Rydberg blockade on a trivalent cage of 4 quadrilaterals, 4 pentagons and 6 hexagons, at detuning Δ = 4

Among 24 atoms, the blockaded pairs are the path 1–2–…–24, 1–4, 1–6, 2–8, 3–15, 5–14, 7–12, 9–16, 10–24, 11–20, 13–18, 17–23, 19–22, 21–24. No such pair may be doubly excited. In units of half the Rabi frequency, H = −Σ σˣᵢ − Δk on the allowed configurations, where k counts excited atoms and Δ = 4. Bound the lowest energy E₀.

Bounds, including those on Hψ/ψ, ⟨k⟩ and the cliques' levels, are rounded outwards (lower ones down, upper ones up) unless marked ≈. Widths come from the printed bounds.

Keeping the blockade only inside the cliques {1,4}, {2,3}, {5,14}, {6,7}, {8,9}, {10,11}, {12,13}, {15,16}, {17,18}, {19,22}, {20,21}, {23,24} enlarges the space, which can only lower the energy. Each clique is then a superatom whose drive grows as √size, with lowest level −(4 + √(16 + 4×2))/2 > −4.45, so E₀ ≥ −12×4.45 = −53.4.

Off-diagonal elements are ≤ 0, so E₀ ≥ min Hψ/ψ for any ψ > 0 (Barta). The N(k) configurations with k excitations leave at most F(k) atoms free to be excited. Take ψ = 1.88ᵏ. Then Hψ/ψ (last column) is lowest for an excited set that leaves the most free:
k | N | such a set | its free atoms | F | −k/1.88 − 4k − 1.88F ≥
0 | 1 | {} | {1…24} | 24 | −45.12
1 | 24 | {1} | {3,5,7…24} | 20 | −42.14
2 | 240 | {1,3} | {5,7…14,16…24} | 18 | −42.91
3 | 1304 | {1,3,5} | {7…13,16…24} | 16 | −43.68
4 | 4216 | {1,3,5,7} | {9,10,11,13,16…24} | 13 | −42.57
5 | 8372 | {1,3,5,7,13} | {9,10,11,16,17,19…24} | 11 | −43.34
6 | 10,210 | {1,3,5,7,9,11} | {13,17,18,19,21,22,23,24} | 8 | −42.24
7 | 7468 | {1,3,5,7,9,11,13} | {17,19,21,22,23,24} | 6 | −43.01
8 | 3120 | {1,3,5,7,9,11,13,17} | {19,21,22,24} | 4 | −43.78
9 | 672 | {1,3,5,7,9,11,13,17,19} | {21,24} | 2 | −44.55
10 | 58 | {1,3,5,7,9,11,13,17,19,21} | {} | 0 | −45.32
So this ψ gives E₀ ≥ −45.32. From above, ψ = 4.4ᵏ weights the rows by N×19.36ᵏ, mostly k = 7 (1.0%), k = 8 (8.1%), k = 9 (34.0%) and k = 10 (56.8%). The unrounded weights give ⟨k⟩ ≥ 9.463, so E₀ ≤ −(4 + 2/4.4)⟨k⟩ ≤ −42.15.

Now let ψ be any function of k. Barta gives E₀ ≥ −44.5 if every ratio r(k) = ψ(k+1)/ψ(k) has F(k)r(k) ≤ 44.5 − 4k − k/r(k−1). Rounding each down:
  r(0) = 44.5/24 → 1.854
  r(1) = (44.5 − 4 − 1/1.854)/20 → 1.998
  r(2) = (44.5 − 8 − 2/1.998)/18 → 1.972
  r(3) = (44.5 − 12 − 3/1.972)/16 → 1.936
  r(4) = (44.5 − 16 − 4/1.936)/13 → 2.033
  r(5) = (44.5 − 20 − 5/2.033)/11 → 2.003
  r(6) = (44.5 − 24 − 6/2.003)/8 → 2.188
  r(7) = (44.5 − 28 − 7/2.188)/6 → 2.216
  r(8) = (44.5 − 32 − 8/2.216)/4 → 2.222
  r(9) = (44.5 − 36 − 9/2.222)/2 → 2.224
and finally 44.5 − 40 − 10/2.224 ≈ 0.0036 ≥ 0. This is a tridiagonal eigenproblem with squared off-diagonals (k+1)F(k) = 24, 40, 54, 64, 65, 66, 56, 48, 36, 20. Rayleigh's upper bound replaces F(k) by its mean (k+1)N(k+1)/N(k), giving 24, 2²×240/24 ≈ 40.0, 3²×1304/240 ≈ 48.9, 4²×4216/1304 ≈ 51.7, 5²×8372/4216 ≈ 49.6, 6²×10210/8372 ≈ 43.9, 7²×7468/10210 ≈ 35.8, 8²×3120/7468 ≈ 26.7, 9²×672/3120 ≈ 17.4, 10²×58/672 ≈ 8.63.

Barta's and Rayleigh's bounds, each optimized separately, with parameters counted after symmetry and widths relative to the 3.1298 that driving provably gains below −40:
  ψ(k), from the two tridiagonal eigenvalues (10 parameters): [−44.4975, −42.1724], 74%
  a factor per excited atom (4 parameters, 0.1 s): [−45.2895, −42.4912], 89%
  × a function of k (13 parameters, 0.3 s): [−44.4975, −42.4919], 64%
  × a factor per free atom (17 parameters, 1 s): [−43.4719, −43.0067], 15%
  × second-neighbour pair factors (26 parameters, 1 s): [−43.3395, −43.0359], 9.7%
  eigenvector (all 35,685 configurations, 0.4 s): [−43.1299, −43.1298]

With 26 parameters, the ψ found by minimizing ⟨H⟩ has min Hψ/ψ ≈ −66.63, while Barta's best ψ has ⟨H⟩ ≈ −42.80.

Eigenvectors also give E₀ ≥ −40.8096 at Δ = 3.75 and −45.4678 at 4.25. By concavity in Δ, the ground state's ⟨k⟩ lies between 4(43.1298 − 40.8096) = 9.2808 and 4(45.4678 − 43.1298) = 9.352. So a measurement finds one of the 58 maximum independent sets with probability ≥ ⟨k⟩ − 9 ≥ 0.2808 (numerically 0.49).